Replacing the long-range repulsion in a 12-dot piece of the triangular lattice by a short-range lower bound

The dots, with one orbital each, lie on a triangular grid:

     1
   2   3   4   5   6
 7   8   9  10  11
              12

The 21 nearest-neighbour bonds are 1–2–3–4–5–6, 7–8–9–10–11–12, 1–3, 2–7, 2–8, 3–8, 3–9, 4–9, 4–10, 5–10, 5–11, 6–11 and 10–12. The Hamiltonian is H = −t Σ hᵢⱼ + U Σ nᵢ↑nᵢ↓ + Σ Vᵢⱼnᵢnⱼ, where hᵢⱼ = Σσ (c†ᵢσ cⱼσ + h.c.) hops along a bond. Here t = 1 and U = 8, so energies are in units of t. The last sum has each pair of dots once. At r spacings apart, Vᵢⱼ is 1.6/r rounded to 0.01.

E₀ is the lowest energy of this finite extended Hubbard model with four electrons. How much of the repulsion can a short-range model keep, while staying below it as an operator?

Bounds are rounded outwards (lower ones down, upper ones up), and the uniform repulsion W is rounded down. Errors come from the printed numbers.

Up to one-body terms the repulsion is ½Σᵢⱼ Vᵢⱼnᵢnⱼ, with Vᵢᵢ = U. Its rows for inequivalent dots are:
dot 1: 8.00, 1.60, 1.60, 0.92, 0.60, 0.44, 0.80, 0.92, 0.80, 0.60, 0.46, 0.44
dot 2: 1.60, 8.00, 1.60, 0.80, 0.53, 0.40, 1.60, 1.60, 0.92, 0.60, 0.44, 0.46
dot 3: 1.60, 1.60, 8.00, 1.60, 0.80, 0.53, 0.92, 1.60, 1.60, 0.92, 0.60, 0.60
dot 4: 0.92, 0.80, 1.60, 8.00, 1.60, 0.80, 0.60, 0.92, 1.60, 1.60, 0.92, 0.80
dot 5: 0.60, 0.53, 0.80, 1.60, 8.00, 1.60, 0.44, 0.60, 0.92, 1.60, 1.60, 0.92
dot 6: 0.44, 0.40, 0.53, 0.80, 1.60, 8.00, 0.35, 0.44, 0.60, 0.92, 1.60, 0.80

Put xᵢ = nᵢ − ρᵢ, with ρ = (0.25, 0.44, 0.39, 0.23, 0.39, 0.3, 0.3, 0.39, 0.23, 0.39, 0.44, 0.25) rounded from the symmetry-averaged density of H's numerical ground state, so that Σxᵢ = 0; all eigenvalues below are on such neutral vectors. If V − W is positive semidefinite on them, dropping ½x·(V − W)x can only lower the energy. This is Onsager's argument, and it leaves the repulsion W and a one-body potential. The simpler model's ground state, tried in the full H, also gives an upper bound. A uniform on-site W can be as large as V's least eigenvalue, 5.798, whose charge pattern is (0.11, −0.03, −0.29, 0.42, −0.45, 0.17, −0.17, 0.45, −0.42, 0.29, 0.03, −0.11). With W = 5.79, the dropped term's mean in H's numerical ground state is spread over V's eigenvectors as follows.

eigenvalue v | ⟨x²⟩ along it | ½(v − 5.79)⟨x²⟩
5.798 | 0.3005 | 0.001
5.815 | 0.3212 | 0.004
6.056 | 0.3309 | 0.044
6.065 | 0.3398 | 0.047
6.221 | 0.3052 | 0.066
6.253 | 0.2732 | 0.063
6.774 | 0.2606 | 0.128
7.392 | 0.2215 | 0.177
7.817 | 0.2179 | 0.221
8.208 | 0.1895 | 0.229
10.944 | 0.0501 | 0.129

A small semidefinite program then chooses, for each of three ranges, a W that is positive semidefinite on neutral vectors and makes that mean nearly least, and V − W ⪰ 0 is checked exactly after rounding. The table has one entry of each symmetry class where some W isn't 0.

dot or pair | V | W on-site | W up to one bond | W up to two bonds
1 | 8.00 | 6.33 | 6.93 | 7.44
2 | 8.00 | 5.90 | 6.91 | 7.53
3 | 8.00 | 5.72 | 6.62 | 7.24
4 | 8.00 | 5.73 | 6.60 | 7.11
5 | 8.00 | 5.69 | 6.91 | 7.33
6 | 8.00 | 6.24 | 7.21 | 7.61
1–2 | 1.60 | 0 | 0.60 | 1.13
1–3 | 1.60 | 0 | 0.49 | 0.98
2–3 | 1.60 | 0 | 0.47 | 1.01
2–7 | 1.60 | 0 | 0.70 | 1.21
2–8 | 1.60 | 0 | 0.60 | 1.07
3–4 | 1.60 | 0 | 0.44 | 0.79
3–8 | 1.60 | 0 | 0.44 | 0.93
3–9 | 1.60 | 0 | 0.42 | 0.79
4–5 | 1.60 | 0 | 0.53 | 0.85
4–9 | 1.60 | 0 | 0.57 | 0.72
5–6 | 1.60 | 0 | 0.77 | 1.12
1–4 | 0.92 | 0 | 0 | 0.23
1–7 | 0.80 | 0 | 0 | 0.42
1–8 | 0.92 | 0 | 0 | 0.40
1–9 | 0.80 | 0 | 0 | 0.12
2–4 | 0.80 | 0 | 0 | 0.14
2–9 | 0.92 | 0 | 0 | 0.26
3–5 | 0.80 | 0 | 0 | 0.11
3–7 | 0.92 | 0 | 0 | 0.40
3–10 | 0.92 | 0 | 0 | 0.18
4–6 | 0.80 | 0 | 0 | 0.20
4–8 | 0.92 | 0 | 0 | 0.17

Each interacting model's energy is certified by Cholesky factorization in every spin sector, in about 2.0 s. The best determinant found, which breaks spin symmetry with |n↑ − n↓| up to 0.20, gives −5.676, which is 1.052 above the last row's upper bound. Errors are measured from that bound, as shares of this correlation energy.

W | largest eigenvalue of V − W | dropped term's mean in H's state | Σ⟨nᵢ↑nᵢ↓⟩ in the simpler model | E₀ ≥ | E₀ ≤ | lower bound's error
none (Hartree) | 10.94 | 9.246 | 0.34 | −16.753 | −5.431 | 953%
uniform on-site | 5.15 | 1.109 | 0.12 | −7.886 | −6.675 | 110%
on-site | 5.00 | 0.933 | 0.12 | −7.708 | −6.677 | 93%
up to one bond | 2.32 | 0.215 | 0.11 | −6.949 | −6.722 | 21%
up to two bonds | 0.21 | 0.058 | 0.11 | −6.786 | −6.727 | 5.5%
all of V | 0.00 | 0.000 | 0.11 | −6.729 | −6.728 | –

Cutting V off in the fluctuations x, while keeping the one-body potential, isn't safe. Taking U alone or U and the bonds' Vᵢⱼ as W leaves least eigenvalues of −2.20 and −2.32 in V − W, and gives energies of about −4.772 and −6.519, both above E₀.